Raising a lower bound for paired electrons, a few operators at a time: 10 electrons in 8 orbitals of the molecule CC(O)=S

The molecule C₂H₄OS (SMILES CC(O)=S, with its heavy atoms numbered from the left). Its heavy atoms lie in the xy plane. Bond lengths in Å: C1–C2 1.49; C2–S 1.63. We keep 10 electrons in 8 delocalized RHF/6-31G orbitals, named by their main parts, and freeze the other 30. Filled in the mean field: 1 = σ(C2–S) + σ(C1–C2) + s(S), 2 = σ(C1–C2) − s(S), 3 = σ(C2–S) − s(S), 4 = πz(C2–S), 5 = p(S). Empty: 6 = πz*(C2–S), 7 = σ*(C2–S), 8 = σ*(C1–C2).

We keep only the states in which every orbital is empty or holds a pair (seniority zero), so that each orbital is a pseudospin. Let b_p remove the pair from orbital p, and n_p = b_p†b_p. Operators on different orbitals commute, b_p b_p = 0 and b_p b_p† = 1 − n_p. Then H = Σ ε_p n_p + Σ_(p<q) [V_pq n_p n_q + K_pq (b_p†b_q + b_q†b_p)], where ε is the energy of a pair, V the repulsion of two pairs and K the exchange integral. It is defined by these rounded values, in millihartree, and any others are zero.
ε1 = −8780, ε2 = −7295, ε3 = −7334, ε4 = −6963, ε5 = −6779, ε6 = −6383, ε7 = −6583, ε8 = −5066
V12 = 1505, V13 = 1537, V14 = 1552, V15 = 1500, V16 = 1664, V17 = 1835, V18 = 1567, V23 = 1227, V24 = 1262, V25 = 1126, V26 = 1609, V27 = 1540, V28 = 1926, V34 = 1477, V35 = 1515, V36 = 1384, V37 = 1531, V38 = 1192, V45 = 1458, V46 = 1277, V47 = 1540, V48 = 1188, V56 = 1218, V57 = 1480, V58 = 1013, V67 = 1616, V68 = 1687, V78 = 1497
K12 = 84, K13 = 75, K14 = 64, K15 = 53, K16 = 34, K17 = 83, K18 = 23, K23 = 63, K24 = 21, K25 = 32, K26 = 28, K27 = 36, K28 = 111, K34 = 32, K35 = 41, K36 = 26, K37 = 79, K38 = 35, K45 = 19, K46 = 97, K47 = 21, K48 = 6, K56 = 7, K57 = 22, K58 = 9, K67 = 34, K68 = 20, K78 = 48

E₀ is the lowest energy of this H for 5 pairs. Leaving out states can only raise the energy, so a lower bound for this H is not one for the whole active space. ⟨H⟩ is linear in the moments, the expectation values of normal-ordered products. As H is real, we can take the state to be real, so that a product and its adjoint have the same moment. Minimizing ⟨H⟩ over all values of the moments that meet a chosen set of necessary conditions is a semidefinite program, and gives a lower bound (the moment or sum-of-squares hierarchy, or bootstrap).

The conditions that we impose are:
- Products of occupations have the moments of some probability distribution over determinants with 5 pairs. Any other moment has the box bounds ±0.5.
- The square O†O has ⟨O†O⟩ ≥ 0 for every real combination O of the operators in a chosen basis, so that their moment matrix ⟨A†B⟩ is positive semidefinite. The basis can hold products of b, b† and n on up to two orbitals. The matrix has a block for each change in the number of pairs: b (with nb), b† (with nb†), b†b (with 1, n and nn), bb and b†b†. A moment enters the program when it first appears in H or in a condition, so a larger basis can bring new unknowns. So we test a candidate on the known part of its matrix, leaving out the operators whose products with it are new moments.

This H is small enough to diagonalize, so we do that first. To make a trial state, we take the main kets of the exact lowest state, and optimize and round their amplitudes. This trial state, which we don't normalize, gives an upper bound. Its kets list the orbitals that hold a pair.
ψ = 500|1 2 3 4 5⟩ − 66|1 2 3 5 6⟩ − 26|1 2 4 5 7⟩ − 26|1 3 4 5 8⟩ − 17|2 3 4 5 7⟩ − 9|1 2 4 5 6⟩ − 8|1 3 4 5 6⟩ − 8|1 2 3 4 7⟩ − 7|1 3 4 5 7⟩ − 6|2 3 4 5 6⟩ − 6|1 2 3 5 7⟩ − 6|1 2 4 5 8⟩ + 3|1 2 5 6 7⟩ − 3|2 3 4 5 8⟩ + 3|1 3 5 6 8⟩ + 2|2 3 5 6 7⟩ + 2|1 4 5 7 8⟩ − |1 2 3 4 8⟩ + |3 4 5 7 8⟩
Its energy is U ≈ −23020.533, and its correlation energy, counted from its first ket, is 29. The orbitals hold 2.00, 1.99, 1.99, 1.97, 2.00, 0.04, 0.01 and 0.01 electrons, each rounded separately. By the gap we mean U minus the lower bound, and by a gain or loss a rise or fall of the lower bound. We also use E₀ to judge our progress and decide when to stop.

We start with these operators in the basis:
Block b†: b1†, b2†, b3†, b4†, b5†, b6†, b7†, b8†
The bound is then −23113.1.

At each step we look for single operators or small groups that would rule out the current minimizer, and shortlist them, mainly by cheap estimates that use ψ. We try each candidate by solving again, and keep the one that raises the bound most per operator. Those that we show or work through are picked afterwards: the winner, and a sample that favours large gains and violations. Choices are made before rounding, and ties or very near ties are broken arbitrarily. Gains, losses and computed bounds follow from the rounded gaps, so a very small gain or loss shows as zero. Moments, matrix entries, weights and other diagnostics are each rounded from unrounded values, so they can disagree in the last digits, or show as zero when small. Numbers are computed in floating point unless they are called proved. Proved bounds are rounded outwards, and the windows between them come from the printed numbers, as do percentages. By the minimizer we mean the optimal moments, taken near their analytic centre if they aren't unique.

In tables, O combines the new operators, and perhaps some already in the basis, so that its square has a negative average at the minimizer.

Steps 1 to 3, showing only what we keep:
step | gap | add | O | ⟨O†O⟩ | in ψ | gain
1 | 92.6 | n8b7† | n8b7† + 0.4 b8† | −0.24 | 0.16 | 39.1
2 | 53.5 | n7b6† | n7b6† + 0.4 b7† | −0.24 | 0.17 | 26.1
3 | 27.42 | n8b6† | n8b6† + 0.4 b8† | −0.24 | 0.16 | 14.94

The dual solution is a certificate: it writes ⟨H⟩ as the bound plus nonnegative terms, such as weighted squares. A term's slack is its value in ψ, so the slacks add up to the gap and show where the bound, or ψ, falls short. In a tight certificate, an operator's square can therefore have a large weight only if the operator nearly annihilates ψ. A certificate's split into squares isn't unique, so squares that we quote in different places can come from different splits. If a square averages to −v at the minimizer, forcing it up to zero should raise the bound by about kv²/2, where k is its stiffness. A new operator often gains more than that, since it allows other squares too. One extra solve gives the stiffness of every square: 1/k = gᵀ(∇²Φ)⁻¹g, where g is the gradient of that average with respect to the independent moments, and Φ = −μ Σ log det is the interior-point solver's barrier, summed over the blocks and scalar inequalities, at the central path's point with μ = gap/200.

Step 4. The gap is 12.48. We try 24 candidates, and show 8.
(a) The minimizer has ⟨b6†b7⟩ = −0.09 (0.00 in ψ; coefficient 68 in ⟨H⟩, counting every term with this moment), ⟨n6⟩ = 0.02, ⟨n7⟩ = 0.01 and ⟨n6n7⟩ = 0. For O = n7b6† + 0.9 n6b7†,
⟨O†O⟩ = [⟨n7⟩ − ⟨n6n7⟩] + 0.81[⟨n6⟩ − ⟨n6n7⟩] + 1.8⟨b6†b7⟩ = 0.010 + 0.016 − 0.162 = −0.136, against 0.024 in ψ.
Adding n6b7† would bring in 6 new moments, and give the enlarged matrix the lowest eigenvalue −0.079, whose eigenvector's square has stiffness 550, which suggests a gain of 1.7. It gains 2.31.
(b) The minimizer has ⟨b7†b8⟩ = −0.059 (0.00 in ψ; coefficient 96 in ⟨H⟩), ⟨n8⟩ = 0.00 and ⟨n7n8⟩ = 0. For O = n7b8† + n8b7†,
⟨O†O⟩ = [⟨n7⟩ − ⟨n7n8⟩] + [⟨n8⟩ − ⟨n7n8⟩] + 2⟨b7†b8⟩ = 0.010 + 0.000 − 0.118 = −0.108, against 0.010 in ψ.
Adding n7b8† would bring in 5 new moments, and give eigenvalue −0.065 and stiffness 1400, so we expect 3.0. It gains 2.60.
(c) The minimizer has ⟨b6†b8⟩ = −0.04 (0.00 in ψ; coefficient 40 in ⟨H⟩), ⟨n6n8⟩ = 0 and ⟨n8b6†b7⟩ = 0.00. For O = b8†b7 + 0.9 b8†b6 + 0.8 n8,
⟨O†O⟩ = [⟨n7⟩ − ⟨n7n8⟩] + 0.81[⟨n6⟩ − ⟨n6n8⟩] + 0.64⟨n8⟩ + 1.8[⟨b6†b7⟩ − ⟨n8b6†b7⟩] + 1.6⟨b7†b8⟩ + 1.44⟨b6†b8⟩ = 0.01 + 0.02 + 0.00 − 0.16 − 0.09 − 0.06 = −0.28, against 0.030 in ψ.
Adding b8†b6, b8†b7 and n8 would give eigenvalue −0.12 and stiffness 790, so we expect 5.7. They gain 5.56.
Gains from other candidates: b7†b6, n7 and b7†b8 → 5.22; b8†b7 and n8 → 2.60; b6, b7 and b8 → 5.56; b7 and b8 → 2.60; n6b8† → 0.53.
We keep n7b8†. The new certificate has n7b8† in the square of n8b7† + 0.3 n7b8† − 0.14 n8b6† + 0.1 n7b6† + …, with weight 136, and its cross terms with n7b8† supply 83 of the coefficient 96 of ⟨b7†b8⟩ in ⟨H⟩.

Step 5. The gap is 9.88. We try 21 candidates, and show 8.
The off-diagonal moments that lower the minimizer's energy most, relative to ψ, are ⟨b6†b7⟩ = −0.09 (0.00 in ψ; coefficient 68 in ⟨H⟩), ⟨b2†b8⟩ = −0.080 (−0.052 in ψ; coefficient 222 in ⟨H⟩), ⟨b3†b7⟩ = −0.072 (−0.052 in ψ; coefficient 158 in ⟨H⟩) and ⟨b3†b8⟩ = −0.029 (−0.012 in ψ; coefficient 70 in ⟨H⟩).
The minimizer has ⟨b6†b7⟩ = −0.09 (0.00 in ψ; coefficient 68 in ⟨H⟩), ⟨n4⟩ = 0.98, ⟨n6⟩ = 0.02, ⟨n7⟩ = 0.01, ⟨b4†b6⟩ = −0.13 and ⟨b4†b7⟩ = −0.01. For O = b6 + b7 + 0.1 b4,
⟨O†O⟩ = ⟨n6⟩ + ⟨n7⟩ + 0.01⟨n4⟩ + 2⟨b6†b7⟩ + 0.2⟨b4†b6⟩ + 0.2⟨b4†b7⟩ = 0.020 + 0.010 + 0.010 − 0.180 − 0.026 − 0.002 = −0.168, against 0.010 in ψ.
Adding b4, b6 and b7 would give eigenvalue −0.085 and stiffness 720, so we expect 2.6. They gain 2.81.
Other candidates:
add | lowest eigenvector of the enlarged matrix | eigenvalue −v | eigenvector's square in ψ | k | kv²/2 | gain
n6, b6†b7 | 0.7 b6†b7 + 0.7 n6 | −0.077 | 0.014 | 720 | 2.1 | 2.58
b7†b6, n7 | 0.7 n7 + 0.7 b7†b6 | −0.077 | 0.014 | 720 | 2.1 | 2.57
b8†b6, b8†b7 | 0.7 b8†b7 + 0.7 b8†b6 | −0.077 | 0.014 | 720 | 2.1 | 2.57
b6, b7 | 0.7 b7 + 0.7 b6 | −0.077 | 0.014 | 720 | 2.1 | 2.57
n8b2† | 0.8 n8b2† + 0.5 b2† + 0.1 b8† + … | −0.0089 | 0.0014 | 32000 | 1.3 | 1.25
n6b7† | 0.7 n7b6† + 0.7 n6b7† + 0.06 b6† + 0.05 b7† | −0.083 | 0.022 | 540 | 1.9 | 2.58
n6b8† | 0.8 n8b6† + 0.6 n6b8† + … | −0.018 | 0.0091 | 1900 | 0.31 | 0.49
We keep n6b7†. The new certificate has n6b7† in the square of n7b6† − 0.49 n8b6† + 0.11 n6b7† + …, with weight 261, and its cross terms with n6b7† supply 56 of the coefficient 68 of ⟨b6†b7⟩ in ⟨H⟩.

Step 6. The gap is 7.30. We try 23 candidates, and show 8.
Terms with most slack, taking at most one from each block: the square of n8b6† + 0.86 b2† + 0.54 b3† + 0.25 b1† + … with weight 435 has 3.2.
Off the diagonal, the energy is lowered most by ⟨b2†b8⟩ = −0.080 (−0.052 in ψ; coefficient 222 in ⟨H⟩), ⟨b3†b7⟩ = −0.075 (−0.052 in ψ; coefficient 158 in ⟨H⟩), ⟨b3†b8⟩ = −0.029 (−0.012 in ψ; coefficient 70 in ⟨H⟩) and ⟨b1†b7⟩ = −0.041 (−0.034 in ψ; coefficient 166 in ⟨H⟩).
The minimizer has ⟨b2†b8⟩ = −0.080 (−0.052 in ψ; coefficient 222 in ⟨H⟩), ⟨n8⟩ = 0.0005 (0.0029 in ψ) and ⟨n2⟩ = 0.99. For O = b8 + 0.1 b2,
⟨O†O⟩ = ⟨n8⟩ + 0.01⟨n2⟩ + 0.2⟨b2†b8⟩ = 0.0005 + 0.0099 − 0.0160 = −0.0056, against 0.0025 in ψ.
Adding b2 and b8 would give eigenvalue −0.0059 and stiffness 84000, so we expect 1.5. They gain 1.48.
Other candidates:
add | eigenvector | −v | in ψ | k | kv²/2 | gain
b7†b2, b7†b8 | b7†b8 + 0.08 b7†b2 | −0.0059 | 0.0010 | 86000 | 1.5 | 1.48
b8†b2, b8†b6, n8 | 0.9 n8 + 0.4 b8†b6 + 0.08 b8†b2 | −0.018 | 0.0043 | 3200 | 0.52 | 3.38
n6b1† | 0.8 b1† − 0.5 n6b1† − 0.04 n8b6† + 0.03 b7† + … | −0.0010 | 0.00006 | 1000000 | 0.50 | 0.23
n8b2† | 0.8 n8b2† + 0.5 b2† + 0.1 b8† + … | −0.0093 | 0.0014 | 33000 | 1.4 | 1.48
n7b3† | 0.8 n7b3† + 0.5 b3† + 0.1 b7† + … | −0.0090 | 0.0010 | 30000 | 1.2 | 1.15
n6b8† | 0.9 n8b6† + 0.5 n6b8† + … | −0.012 | 0.0073 | 2800 | 0.20 | 0.38
b3†b6†, b6†b7† | b3†b6† + 0.07 b6†b7† | −0.0054 | 0.00064 | 85000 | 1.2 | 1.11
We keep n8b2†. To see why n8b2† and b8† go together, note that n8b2†|1 3 4 5 8⟩ = b8†|1 2 3 4 5⟩. These kets have amplitudes −26 and 500 in ψ, so they cancel in n8b2† + 0.052 b8†. Its square averages to 0.000006 in ψ, against 0.0027 for n8b2† alone. The new certificate has n8b2† in the square of n8b2† − 0.43 b2† + 0.03 b8† + …, with weight 3110, and its cross terms with n8b2† supply 215 of the coefficient 222 of ⟨b2†b8⟩ in ⟨H⟩.

Step 7. The gap is 5.82. We try 23 candidates, and show 9.
The minimizer has ⟨n7⟩ = 0.0005 (0.004 in ψ), ⟨n1n7⟩ = 0.0005 and ⟨b1†b7⟩ = −0.041. For O = n7b1† + 0.04 b7†,
⟨O†O⟩ = [⟨n7⟩ − ⟨n1n7⟩] + 0.0016[1 − ⟨n7⟩] + 0.08⟨b1†b7⟩ = 0.00000 + 0.00160 − 0.00328 = −0.00168, against 0.00004 in ψ.
Adding n7b1† would bring in 6 new moments, and give eigenvalue −0.0027 and stiffness 110000, so we expect 0.40. It gains 0.21.
Other candidates:
add | eigenvector | −v | in ψ | k | kv²/2 | gain
n6, b6†b8 | 0.8 b6†b8 + 0.6 n6 | −0.045 | 0.010 | 3300 | 3.3 | 1.59
b7†b6, b7†b8 | 0.8 b7†b8 + 0.6 b7†b6 | −0.045 | 0.010 | 3300 | 3.3 | 1.58
b4, b6, b8 | 0.7 b8 + 0.7 b6 + 0.08 b4 | −0.052 | 0.0030 | 3200 | 4.3 | 1.71
b6, b8 | 0.8 b8 + 0.6 b6 | −0.045 | 0.010 | 3300 | 3.3 | 1.59
n2b6† | 0.7 n8b6† − 0.4 b6† + 0.4 n2b6† − 0.3 n8b2† + … | −0.0014 | 0.0013 | 1300000 | 1.3 | 1.37
n6b2† | 0.7 n6b2† − 0.6 n8b6† + 0.3 n8b2† + 0.2 b2† + … | −0.0027 | 0.0017 | 220000 | 0.80 | 1.05
n7b3† | 0.8 n7b3† + 0.5 b3† + 0.1 b7† + … | −0.0090 | 0.0011 | 30000 | 1.2 | 1.07
n6b8† | 0.8 n8b6† + 0.6 n6b8† + 0.04 b6† + 0.03 b8† + … | −0.048 | 0.013 | 2800 | 3.2 | 1.59
We keep n6b8†. The new certificate has n6b8† in the square of n7b6† + 0.97 n8b6† − 0.96 n7b8† + 0.31 n6b8† + …, with weight 56, and its cross terms with n6b8† supply 34 of the coefficient 40 of ⟨b6†b8⟩ in ⟨H⟩.

Step 8. The gap is 4.23. We try 20 candidates, and show 8.
Terms with most slack: the square of b3† + 0.61 b1† + 0.49 n7b6† + 0.37 b2† + … with weight 392 has 1.6.
(a) The minimizer has ⟨b3†b7⟩ = −0.075 (−0.052 in ψ; coefficient 158 in ⟨H⟩), ⟨n7⟩ = 0.0005 (0.004 in ψ) and ⟨n3n7⟩ = 0.0005. For O = b3†b7 + 0.1,
⟨O†O⟩ = [⟨n7⟩ − ⟨n3n7⟩] + 0.01 + 0.2⟨b3†b7⟩ = 0.0000 + 0.0100 − 0.0150 = −0.0050, against 0.0024 in ψ.
Adding the constant and b3†b7 would give eigenvalue −0.0057 and stiffness 78000, so we expect 1.3. They gain 1.11.
(b) The minimizer has ⟨n6⟩ = 0.0275 (0.018 in ψ), ⟨n3⟩ = 0.9929, ⟨n3n6⟩ = 0.0204 and ⟨n6b3†b7⟩ = −0.002. For O = b3† − 0.7 n6b3† + 0.1 b7†,
⟨O†O⟩ = [1 − ⟨n3⟩] + 0.49[⟨n6⟩ − ⟨n3n6⟩] + 0.01[1 − ⟨n7⟩] − 1.4[⟨n6⟩ − ⟨n3n6⟩] + 0.2⟨b3†b7⟩ − 0.14⟨n6b3†b7⟩ = 0.0071 + 0.0035 + 0.0100 − 0.0099 − 0.0150 + 0.0003 = −0.0040, against 0.0026 in ψ.
Adding n6b3† would bring in 7 new moments, and give eigenvalue −0.0040 and stiffness 190000, so we expect 1.5. It gains 1.33.
(c) The minimizer has ⟨n7⟩ = 0.000 (0.004 in ψ). For A = n7b2† and B = b7†,
⟨A†A⟩ = ⟨n7⟩ − ⟨n2n7⟩ = 0
⟨A†B⟩ = ⟨b2†b7⟩ = −0.020, ⟨B†B⟩ = 1 − ⟨n7⟩ = 1.00
So O = A + 0.02B has ⟨O†O⟩ = −0.00040, against 0.000060 in ψ.
Adding n7b2† would bring in 5 new moments, and give eigenvalue −0.00063 and stiffness 200000, so we expect 0.04. It gains 0.08.
Gains from other candidates: n3 and b3†b7 → 1.11; n7b3† → 1.11; n8b3† → 0.15; n7b5† → 0.00; b3†b6† and b6†b7† → 1.09.
We keep n6b3†. The new certificate has n6b3† in the square of n6b3† − 0.58 b3† + 0.06 n6b7† + 0.009 b6† + …, with weight 2175, and its cross terms with n6b3† supply 38 of the coefficient 52 of ⟨b3†b6⟩ in ⟨H⟩.

Step 9. The gap is 2.904. We try 21 candidates, and show 7.
Terms with most slack: the square of b3† + 0.96 b2† + 0.96 b1† + 0.72 n7b6† + … with weight 103 has 1.0; 309⟨n2n3n4n5n7⟩ has 0.35.
Off the diagonal, the energy is lowered most by ⟨b1†b7⟩ = −0.041 (−0.034 in ψ; coefficient 166 in ⟨H⟩), ⟨b6†b7⟩ = −0.009 (0.003 in ψ; coefficient 68 in ⟨H⟩) and ⟨b3†b8⟩ = −0.023 (−0.012 in ψ; coefficient 70 in ⟨H⟩).
The minimizer has ⟨n6⟩ = 0.022 (0.018 in ψ). For A = b1†, B = n6b1† and C = b7†,
⟨A†A⟩ = 1 − ⟨n1⟩ = 0.0019
⟨A†B⟩ = ⟨n6⟩ − ⟨n1n6⟩ = 0.0019, ⟨B†B⟩ = ⟨n6⟩ − ⟨n1n6⟩ = 0.0019
⟨A†C⟩ = ⟨b1†b7⟩ = −0.041, ⟨B†C⟩ = ⟨n6b1†b7⟩ = −0.001, ⟨C†C⟩ = 1 − ⟨n7⟩ = 1.00
So O = A − 0.6B + 0.04C has ⟨O†O⟩ = −0.0013, against 0.00011 in ψ.
Adding n6b1† would bring in 6 new moments, and give eigenvalue −0.0011 and stiffness 1200000, so we expect 0.73. It gains 0.478.
Other candidates:
add | eigenvector | −v | in ψ | k | kv²/2 | gain
b7†b4, b7†b6, n7 | 0.7 n7 + 0.7 b7†b6 + 0.1 b7†b4 | −0.0080 | 0.0041 | 38000 | 1.2 | 0.425
b4, b6, b7 | 0.7 b7 + 0.7 b6 + 0.1 b4 | −0.0080 | 0.0041 | 38000 | 1.2 | 0.426
n7b1† | 0.8 n7b1† + 0.5 b1† + 0.06 b7† + … | −0.0028 | 0.00011 | 140000 | 0.55 | 0.464
n7b3† | 0.8 b3† − 0.5 n7b3† − 0.2 n6b3† + … | −0.00028 | 0.00010 | 2600000 | 0.10 | 0.301
n7b4† | 0.9 n7b4† + 0.5 b4† + 0.07 b6† − 0.04 n6b7† + … | −0.00082 | 0.00023 | 180000 | 0.061 | 0.086
b1†b6†, b3†b6† | 0.9 b1†b6† − 0.5 b3†b6† | −0.0013 | 0.00004 | 1200000 | 1.0 | 0.460
We keep n6b1†.

Step 10. The gap is 2.426. We try 23 candidates, and show 9.
add | eigenvector | −v | in ψ | k | kv²/2 | gain
n6, b6†b7, b6†b8 | 0.6 b6†b8 + 0.6 b6†b7 + 0.4 n6 | −0.0060 | 0.010 | 16000 | 0.29 | 0.182
b3, b6, b7 | 0.9 b7 + 0.4 b6 + 0.06 b3 | −0.0034 | 0.0062 | 110000 | 0.64 | 0.270
b4, b6, b7 | 0.7 b6 + 0.7 b7 + 0.1 b4 | −0.0093 | 0.0039 | 38000 | 1.6 | 0.502
n8b1† | 0.9 n8b1† + 0.5 b1† + … | −0.000093 | 0.0000093 | 170000 | 0.001 | 0.005
n6b2† | 0.8 b2† − 0.5 n6b2† − 0.1 n8b2† + 0.04 b8† + … | −0.00024 | 0.000048 | 2200000 | 0.063 | 0.181
n7b3† | 0.8 b3† − 0.5 n7b3† − 0.2 n6b3† + … | −0.00028 | 0.00010 | 2700000 | 0.11 | 0.290
n7b4† | 0.8 n7b4† + 0.5 b4† + 0.07 b6† − 0.05 n6b7† + … | −0.00089 | 0.00026 | 190000 | 0.075 | 0.100
n8b4† | 0.9 n8b4† + 0.5 b4† + 0.07 b6† − 0.04 n6b8† + … | −0.00011 | 0.00013 | 630000 | 0.004 | 0.013
b2b8, b3b8 | 0.9 b2b8 − 0.3 b3b8 | −0.00046 | 0.000086 | 1600000 | 0.17 | 0.241
We keep n7b3†.

Step 11. The gap is 2.136. We try 22 candidates, and show 10.
Terms with most slack: the square of n7b6† + 0.92 n8b7† + 0.78 n7b8† + 0.65 n8b2† + … with weight 57 has 1.2.
(a) The minimizer has ⟨b4†b7⟩ = −0.022 (−0.012 in ψ; coefficient 42 in ⟨H⟩). For A = n7b4† and B = b7†,
⟨A†A⟩ = ⟨n7⟩ − ⟨n4n7⟩ = 0
⟨A†B⟩ = ⟨b4†b7⟩ = −0.022, ⟨B†B⟩ = 1 − ⟨n7⟩ = 1.00
So O = A + 0.02B has ⟨O†O⟩ = −0.00048, against 0.00012 in ψ.
Adding n7b4† would bring in 8 new moments, and give eigenvalue −0.00088 and stiffness 190000, so we expect 0.074. It gains 0.095.
(b) The minimizer has ⟨n6⟩ = 0.0205 (0.0178 in ψ). For A = b2†, B = n6b2†, C = b8† and D = b7†,
⟨A†A⟩ = 1 − ⟨n2⟩ = 0.00373
⟨A†B⟩ = ⟨n6⟩ − ⟨n2n6⟩ = 0.00073, ⟨B†B⟩ = ⟨n6⟩ − ⟨n2n6⟩ = 0.00073
⟨A†C⟩ = ⟨b2†b8⟩ = −0.0547, ⟨B†C⟩ = ⟨n6b2†b8⟩ = −0.0010, ⟨C†C⟩ = 1 − ⟨n8⟩ = 0.997
⟨A†D⟩ = ⟨b2†b7⟩ = −0.0208, ⟨B†D⟩ = ⟨n6b2†b7⟩ = −0.0003, ⟨C†D⟩ = ⟨b7†b8⟩ = 0.00, ⟨D†D⟩ = 1 − ⟨n7⟩ = 1.00
So O = A − 0.7B + 0.05C + 0.02D has ⟨O†O⟩ = −0.00027, against 0.00010 in ψ.
Adding n6b2† would bring in 4 new moments, and give eigenvalue −0.00024 and stiffness 2200000, so we expect 0.063. It gains 0.176.
(c) The minimizer has ⟨b5†b7⟩ = −0.023 (−0.016 in ψ; coefficient 44 in ⟨H⟩) and ⟨n5n7⟩ = 0.00441 (0.00417 in ψ). For A = b5†b7 and B = 1,
⟨A†A⟩ = ⟨n7⟩ − ⟨n5n7⟩ = 0
⟨A†B⟩ = ⟨b5†b7⟩ = −0.023, ⟨B†B⟩ = 1
So O = A + 0.02B has ⟨O†O⟩ = −0.00052, against 0.000026 in ψ.
Adding the constant and b5†b7 would give eigenvalue −0.00052 and stiffness 590000, so we expect 0.080. They gain 0.092.
Gains from other candidates: b8†b4, b8†b6 and b8†b7 → 0.442; b4, b6 and b7 → 0.488; b6, b7 and b8 → 0.352; n7b1† → 0.033; n8b3† → 0.001; n6b4† → 0.093; b1†b6† and b5†b6† → 0.101.
We keep n6b2†. The new certificate has n6b2† in the square of n6b2† − 0.9 b2† + 0.72 n6b3† − 0.57 b3† + …, with weight 713.

Step 12. The gap is 1.960. We try 23 candidates, and show 7.
Off the diagonal, the energy is lowered most by ⟨b6†b7⟩ = −0.010 (0.003 in ψ; coefficient 68 in ⟨H⟩), ⟨b4†b6⟩ = −0.133 (−0.129 in ψ; coefficient 194 in ⟨H⟩) and ⟨b3†b7⟩ = −0.056 (−0.052 in ψ; coefficient 158 in ⟨H⟩).
add | eigenvector | −v | in ψ | k | kv²/2 | gain
b8†b4, b8†b6, b8†b7 | 0.7 b8†b6 + 0.7 b8†b7 + 0.1 b8†b4 | −0.0093 | 0.0039 | 22000 | 1.0 | 0.469
b3, b6, b7 | 0.9 b7 + 0.4 b6 + 0.06 b3 | −0.0034 | 0.0061 | 120000 | 0.69 | 0.274
b4, b6, b7 | 0.7 b6 + 0.7 b7 + 0.1 b4 | −0.0093 | 0.0039 | 40000 | 1.7 | 0.512
n6b4† | 0.8 b4† − 0.5 n6b4† + 0.04 b6† + … | −0.00034 | 0.00012 | 1400000 | 0.081 | 0.096
n6b5† | 0.9 b5† − 0.5 n6b5† + … | −0.00037 | 0.000072 | 1500000 | 0.10 | 0.106
n7b5† | 0.9 n7b5† + 0.5 b5† + 0.03 b7† + … | −0.00087 | 0.00013 | 220000 | 0.083 | 0.095
b1†b6†, b5†b6† | 0.9 b5†b6† − 0.5 b1†b6† | −0.00044 | 0.000003 | 1500000 | 0.15 | 0.104
We keep b4, b6 and b7. Note that b6|1 2 3 5 6⟩ = b4|1 2 3 4 5⟩. These kets have amplitudes −66 and 500 in ψ, so they cancel in b6 + 0.13 b4. Its square averages to 0.00073 in ψ, against 0.018 for b6 alone. The new certificate has b4 in the square of b6 + 0.7 b7 + 0.15 b4, with weight 41, and its cross terms with b4 supply 8.3 of the coefficient 42 of ⟨b4†b7⟩ in ⟨H⟩.

Steps 13 to 18, showing only what we keep:
step | gap | add | O | ⟨O†O⟩ | in ψ | gain
13 | 1.448 | b8 | b6 + 0.9 b8 + 0.1 b4 | −0.0088 | 0.0060 | 0.305
14 | 1.143 | b3 | b6 + b7 + 0.14 b4 + 0.1 b3 | −0.0036 | 0.0042 | 0.258
15 | 0.885 | b2 | b8 + 0.8 b7 + 0.06 b2 + 0.05 b3 | −0.0031 | 0.0014 | 0.234
16 | 0.651 | b1 | b7 + 0.6 b6 + 0.1 b4 + 0.06 b3 + 0.04 b1 | −0.0012 | 0.00094 | 0.220
17 | 0.431 | b5 | b7 + 0.05 b3 + 0.04 b1 + 0.02 b5 + 0.01 b2 | −0.00033 | 0.00025 | 0.158
18 | 0.273 | n7b2† | b2† − 0.7 n7b2† + 0.05 b8† | −0.0017 | 0.00028 | 0.134

With 20 operators added, the bound is −23020.672 and the gap is 0.139. We stop here, because little is left to gain in this way.

Gains from completing one block: b†b → 0.059; b → 0.057; b† → 0.056; bb → 0.013; b†b† → 0.010.
Putting every allowed operator into the basis would leave a gap of 0.080.

To see which of the first 17 choices still matter, we take each out of the final basis in turn:
operators | gain when added | loss if removed now
n8b7† | 39.1 | 0.052
n7b6† | 26.1 | 0.000
n8b6† | 14.94 | 0.016
n7b8† | 2.60 | 0.134
n6b7† | 2.58 | 0.210
n8b2† | 1.48 | 0.078
n6b8† | 1.59 | 0.003
n6b3† | 1.33 | 0.038
n6b1† | 0.478 | 0.109
n7b3† | 0.290 | 0.015
n6b2† | 0.176 | 0.074
b4, b6, b7 | 0.512 | 1.766
b8 | 0.305 | 0.888
b3 | 0.258 | 0.502
b2 | 0.234 | 0.321
b1 | 0.220 | 0.308
b5 | 0.158 | 0.159

A cheaper search takes the candidate with the highest score per operator at each step, without trying the others. Let −v be the lowest eigenvalue that the candidate's block would have at the minimizer, and s the average in ψ of that eigenvector's square. From the same start, each score picks up to 14 operators, and stops sooner if it finds no candidate that fits. These are its picks, and the gap after each:
By the violation v: n7b8† and n8b7† → 51.1; n6b7† and n7b6† → 23.21; n6b8† and n8b6† → 6.92; n8b2† → 4.23; n7b3† → 3.12; n7b1† → 3.02; n3b1† → 2.666; b4, b6 and b7 → 2.290; b8 → 1.950.
By the relative violation v/(v + s): n7b5† → 92.6; n7b3† → 92.0; n8b2† → 90.2; n3b1† → 90.1; n7b1† → 89.9; n3b4† → 89.9; n1b5† → 89.9; n3b5† → 89.9; n8b7† → 51.7; n1b2† → 51.7; n3b7† → 51.7; n7b8† → 47.2; n3b2† → 47.2; n8b3† → 47.1.
By their product v²/(v + s): b6, b7 and b8 → 6.92; n8b2† → 4.10; n7b3† → 2.859; b4 → 2.495; b3 → 1.997; b2 → 1.304; n8b2 → 1.236; n3b1† → 1.121; n7b1† → 0.879; n3b1 → 0.556; n7b3 → 0.553; n7b5† → 0.548.
The search above left 1.448 after 14 operators.

The sum-of-squares certificate for the conditions that we chose, rounded to rational numbers and verified in exact arithmetic, proves E₀ ≥ −23020.673. These are some of its main squares:
weight | operator | slack
3668 | n6b1† − 0.51 b1† + 0.04 n6b2† + 0.04 n6b7† + … | 0.006
1766 | b2† − 0.36 n6b2† − 0.29 n8b2† − 0.22 n7b2† + … | 0.009
1638 | n7b3† − 0.52 b3† + 0.45 n7b2† + 0.04 n6b3† + … | 0.017
1048 | b8 + 0.05 b2 + 0.04 b7 + … | 0.017
929 | b1† + 0.07 b4† + 0.06 b5† + 0.04 b3† + … | 0.008
712 | b4† + 0.13 b6† + 0.04 b3† + … | 0.019
Note that b8|1 3 4 5 8⟩ = b2|1 2 3 4 5⟩. These kets have amplitudes −26 and 500 in ψ, so they cancel in b8 + 0.052 b2. Its square averages to 0.00018 in ψ, against 0.0029 for b8 alone.
Note that b4†|1 2 3 5 6⟩ = b6†|1 2 3 4 5⟩. These kets have amplitudes −66 and 500 in ψ, so they cancel in b4† + 0.13 b6†. Its square averages to 0.00016 in ψ, against 0.017 for b4† alone.

With the trial state, we have proved −23020.673 ≤ E₀ ≤ −23020.533, a window of 0.140, or 0.48% of ψ's correlation energy. Our earlier diagonalization gave E₀ ≈ −23020.613, so the lower bound is off by 0.060 and the upper by 0.080.